Relaxation rate of a facilitated spin chain with additive rates

In equilibrium the sites of an infinite chain independently hold 0 or 1, with probabilities 2/3 and 1/3. Site i is redrawn at a rate equal to the number of the sets {i − 1, i + 2} and {i + 2, i + 3} that hold only 1's. Bound the generator's gap Δ.

All bounds are rounded outwards (lower ones down, upper ones up). The percentage after “at least” comes from the printed bounds, and is rounded down.

Minus the generator is H = Σhᵢ, where hᵢ = g(1 − average over site i), and the rate g depends on the context, which is written with a dot for that site. A site with 111 on its right is always mobile, so that string can spread to free any site, and only constants are invariant.

On 2 free sites (in parentheses) between fixed ones, the nonzero blocks of H are
0(00,01)011 (and 7 more with this spectrum): [[1,−1], [−2,2]]/3, eigenvalues 0, 1
0(00,01,10,11)110: [[1,0,−1,0], [0,1,0,−1], [−2,0,3,−1], [0,−2,−2,4]]/3, characteristic polynomial x(x − 1)(3x² − 6x + 1), eigenvalues 0, (3 − √6)/3, 1, (3 + √6)/3
0(00,01,10,11)111: [[2,−1,−1,0], [−2,3,0,−1], [−2,0,4,−2], [0,−2,−4,6]]/3, characteristic polynomial x(x − 1)(3x² − 12x + 10), eigenvalues 0, 1, (6 − √6)/3, (6 + √6)/3
0(10,11)011 (and 1 more with this spectrum): [[2,−2], [−4,4]]/3, eigenvalues 0, 2
1(00,01,10,11)110: [[2,0,−2,0], [0,2,0,−2], [−4,0,5,−1], [0,−4,−2,6]]/3, characteristic polynomial x(x − 2)(3x² − 9x + 2), eigenvalues 0, (9 − √57)/6, 2, (9 + √57)/6
1(00,01,10,11)111: [[3,−1,−2,0], [−2,4,0,−2], [−4,0,6,−2], [0,−4,−4,8]]/3, characteristic polynomial x(x − 2)(3x² − 15x + 14), eigenvalues 0, (15 − √57)/6, 2, (15 + √57)/6

On 3 free sites, the slowest blocks of H are
0(000,001,010,011,100,101,110,111)110: [[1,0,−1,0,0,0,0,0], [0,2,0,−1,0,−1,0,0], [−2,0,3,−1,0,0,0,0], [0,−2,−2,5,0,0,0,−1], [0,0,0,0,2,0,−2,0], [0,−2,0,0,0,4,0,−2], [0,0,0,0,−4,0,5,−1], [0,0,0,−2,0,−4,−2,8]]/3, characteristic polynomial x(729x⁷ − 7290x⁶ + 28188x⁵ − 53568x⁴ + 52029x³ − 23922x² + 4006x − 180), eigenvalues 0, 0.0701, 0.204, 1.03, 1.16, …
1(000,001,010,011,100,101,110,111)110: [[1,0,−1,0,0,0,0,0], [0,3,0,−1,0,−2,0,0], [−2,0,3,−1,0,0,0,0], [0,−2,−2,6,0,0,0,−2], [0,0,0,0,2,0,−2,0], [0,−4,0,0,0,6,0,−2], [0,0,0,0,−4,0,5,−1], [0,0,0,−4,0,−4,−2,10]]/3, characteristic polynomial x(3x − 7)(243x⁶ − 2349x⁵ + 7965x⁴ − 11781x³ + 7314x² − 1420x + 72), eigenvalues 0, 0.0789, 0.205, 1.08, 1.80, …

Upper bounds. A test function Σₓe^(ikx)uₓ gives Δ ≤ f/S, its Dirichlet form over its variance, per site. Below, [w] is 1 where the string w occurs and 0 elsewhere. For u = [000000] at k = 0, f sums probability × rate × |change|² over one direction of each move that contributes: 00000(1→0)011 64/19683 × 2/3 × 4; 00000(1→0)111 32/19683 × 2/3 × 1; 10000(1→0)011 32/19683 × 2/3 × 1. S is the Fourier sum of the covariances at all distances, and both come from unrounded values. The best few distinct bounds from each length of string, with k the best multiple of π/2 or π/3 for each u:
u | mean | covariance at distance 0, 1, … | k | S | f | Δ ≤
[0] | 2/3 | 2/9 | 0 | 2/9 | 4/81 | 2/9
[00] | 4/9 | 20/81, 8/81 | 0 | 4/9 | 52/729 | 13/81
[01] | 2/9 | 14/81, −4/81 | π | 22/81 | 32/729 | 16/99
[000] | 8/27 | 152/729, 80/729, 32/729 | 0 | 376/729 | 80/2187 | 10/141
[100] | 4/27 | 92/729, −16/729, −16/729 | π/2 | 124/729 | 20/729 | 5/31
[0000] | 16/81 | 1040/6561, 608/6561, 320/6561, 128/6561 | 0 | 3152/6561 | 160/6561 | 10/197
[00000] | 32/243 | 0.114, 0.0704, 0.0412, 0.0217, … | 0 | 7840/19683 | 320/19683 | 2/49
[000000] | 64/729 | 0.0801, 0.0508, 0.0313, 0.0183, … | 0 | 163648/531441 | 640/59049 | 90/2557
Optimizing u on 2, 3, 7, 9 sites (2, 4, 64, 256 parameters, 0.3 s) gives Δ ≤ 0.160, 0.0448, 0.0111, 0.00740 at k = 0.

Lower bounds. Let εₘ be the least nonzero level of m consecutive terms with the worst fixed boundary. Terms more than 3 apart commute, so their products are ≥ 0, and ‖h‖ ≤ 2. Squaring the block and adding its translates, as Knabe did, then gives Δ ≥ (mεₘ − 3² × 2)/(m − 3), which no length below makes positive. More flexibly, a semidefinite program makes Σᵢⱼhᵢhⱼ/(m − |i − j|) − γΣhᵢ/m + Y⊗1 − 1⊗Y ≥ 0 on the block, where Y acts on the excited states of m − 1 terms, within each class of strings that they connect. Over all translates Y cancels and only distant products are missing, so H² ≥ γH and Δ ≥ γ.
m | largest matrix | εₘ ≥ | that boundary | unknowns in Y | γ | seconds
4 | 16 | 0.0541 | 0…010 | 169 | fails (≈ −0.88) | 0.06
5 | 32 | 0.0243 | 0…010 | 772 | fails (≈ −0.54) | 0.3
6 | 64 | 0.0195 | 0…110 | 3285 | fails (≈ −0.12) | 6
7 | 128 | 0.0142 | 0…110 | – | not run | 0.08
8 | 256 | 0.0111 | 0…110 | – | not run | 0.3

So Δ ≤ 0.00740, and none of these lower bounds is positive. The level ε₈ exceeds Δ by at least 50%.